Heat-bath dynamics of an Ising chain with a three-spin coupling

Each site of an infinite chain has a spin + or −. A configuration's weight has a factor 2 for each triple of consecutive spins whose product is +, 2 for each pair of equal neighbours and 1/2 for each + spin. At rate 1 each site is redrawn given all the others. Bound the generator's gap Δ in equilibrium.

All bounds are rounded outwards (lower ones down, upper ones up). The percentage width comes from the printed bounds, as does the percentage after “at least”, which is rounded down.

Minus the generator is H = Σhᵢ, with projectors hᵢ = 1 − (conditional average over site i). In each context, with a dot for that site, the odds of +:− are
16:1 in ++·++
4:1 in ++·+− −+·++
1:4 in ++·−+ +−·++ +−·−− −+·−− −−·+− −−·−+
1:1 in ++·−− −+·+− −−·++ −−·−−
1:16 in +−·+− +−·−+ −+·−+

Path coupling gives Δ ≥ κ if a one-site difference between two copies always heals faster, by κ, than it spreads. It spreads to a neighbour at the difference of that neighbour's two flip rates. The worst contexts, one for each net rate:
context | healing rate | spreading rates at offsets −2,−1,1,2 | net
++++·+−−− | 1 | 12/85, 63/85, 3/10, 3/10 | −41/85
+++−·+++− | 1 | 3/10, 63/85, 3/10, 3/10 | −109/170
++++·++++ | 1 | 12/85, 63/85, 63/85, 12/85 | −13/17
++++·+++− | 1 | 12/85, 63/85, 63/85, 3/10 | −157/170
−+++·+++− | 1 | 3/10, 63/85, 63/85, 3/10 | −92/85
So it fails.

H² is H plus anticommutators, and only nearby ones can be negative. They obey {hᵢ,hⱼ} ≥ −c(hᵢ + hⱼ), with c the largest canonical correlation below 1 between the two sites, given the rest. The leading cases at each distance, one for each nonzero value:
context | joint weights | c²
++··++ | [[16,1], [1,4]] | 63²/(17·5·17·5) = 3969/7225
++··−+ | [[4,16], [1,16]] | 48²/(20·17·5·32) = 18/425
++··−− | [[4,4], [1,4]] | 12²/(8·5·5·8) = 9/100
+−··−+ | [[1,16], [16,64]] | 192²/(17·80·17·80) = 144/7225
++·+·++ | [[64,4], [4,1]] | 48²/(68·5·68·5) = 0.0199
++·+·+− | [[16,4], [1,1]] | 12²/(20·2·17·5) = 18/425
++·−·++ | [[1,4], [4,4]] | 12²/(5·8·5·8) = 9/100
So c ≤ 63/85 and 0.3 at distances 1 and 2: H² ≥ (1 − 2Σc)H has coefficient −92/85 and fails.

The transfer matrix on ++, +−, −+, −− is [[4,2,0,0], [0,0,1,8], [2,4,0,0], [0,0,2,4]]/2. From 2x⁴ − 8x³ + 6x² − 9x + 18 = 0 its top eigenvalue is 3.237, with left vector (1, 1.073, 1.237, 3.470) and right (1, 1.237, 1.073, 0.8674). Unrounded, these give P(+++) = 0.0927, P(++−) = 0.0573, P(+−+) = 0.0267, P(+−−) = 0.1726, P(−++) = 0.0573, P(−+−) = 0.1419, P(−−+) = 0.1726, P(−−−) = 0.2789.

Upper bounds. A test function Σₓe^(ikx)uₓ gives Δ ≤ f/S, its Dirichlet form over its variance, per site. Below, [w] is 1 where the string w occurs and 0 elsewhere. For u = [+++] at k = 0, f sums probability × rate × |change|² over one direction of each move that contributes: ++(−→+)++ 0.00221 × 16/17 × 9; ++(−→+)+− 0.00547 × 4/5 × 4; ++(−→+)−+ 0.0190 × 1/5 × 1; ++(−→+)−− 0.0307 × 1/2 × 1; −+(−→+)++ 0.00547 × 4/5 × 4; −+(−→+)+− 0.0135 × 1/2 × 1; +−(−→+)++ 0.0190 × 1/5 × 1; −−(−→+)++ 0.0307 × 1/2 × 1. S is the Fourier sum of the covariances at all distances, and both come from unrounded values. The best few distinct bounds from each length of string, with k the best multiple of π/2 or π/3 for each u:
u | mean | covariance at distance 0, 1, … | k | S | f | Δ ≤
spin | −0.301 | 0.909, 0.112, −0.0105 | 0 | 1.317 | 0.6949 | 0.528
[++] | 0.150 | 0.128, 0.0702, 0.0347 | 0 | 0.3971 | 0.1446 | 0.365
[−−] | 0.451 | 0.248, 0.0751, −0.0315 | π/2 | 0.3305 | 0.2381 | 0.721
[+++] | 0.0927 | 0.0841, 0.0487, 0.0268 | 0 | 0.284 | 0.0988 | 0.348
[−+−] | 0.142 | 0.122, −0.0201, −0.00660 | 2π/3 | 0.1754 | 0.1334 | 0.761
[++++] | 0.0573 | 0.0540, 0.0321, 0.0186, 0.0102 | 0 | 0.195 | 0.0714 | 0.367
Optimizing u on 3, 4, 5, 7, 9 sites (4, 8, 16, 64, 256 parameters, 0.6 s) gives Δ ≤ 0.304, 0.288, 0.283, 0.279, 0.278 at k = 0.

Lower bounds. Let εₘ be the least nonzero level of m consecutive terms with the worst fixed boundary. Terms more than 2 apart commute, so their products are ≥ 0, and ‖h‖ ≤ 1. Squaring the block and adding its translates, as Knabe did, then gives Δ ≥ (mεₘ − 2²)/(m − 2), which no length below makes positive. A semidefinite program also finds a γ for which H² − γH splits into positive m-term pieces and positive distant products, so Δ ≥ γ.
m | largest matrix | εₘ ≥ | that boundary | unknowns in the program | γ | seconds
3 | 8 | 0.2099 | ++…++ | 96 | 0.149 | 0.08
4 | 16 | 0.2023 | ++…++ | 448 | 0.206 | 0.2
5 | 32 | 0.2016 | ++…++ | 1920 | 0.237 | 2
6 | 64 | 0.2054 | ++…++ | 7936 | 0.259 | 83
7 | 128 | 0.2116 | ++…++ | – | not run | 0.1
8 | 256 | 0.2184 | ++…++ | – | not run | 0.5

So 0.259 ≤ Δ ≤ 0.278, a width of 6.8% of the upper bound. The level ε₈ ≤ 0.2185, with 6, 13, 15, 16, 16, 15, 13, 6% of its energy on successive terms, lies at least 15% below Δ: the ends put it inside the bulk gap.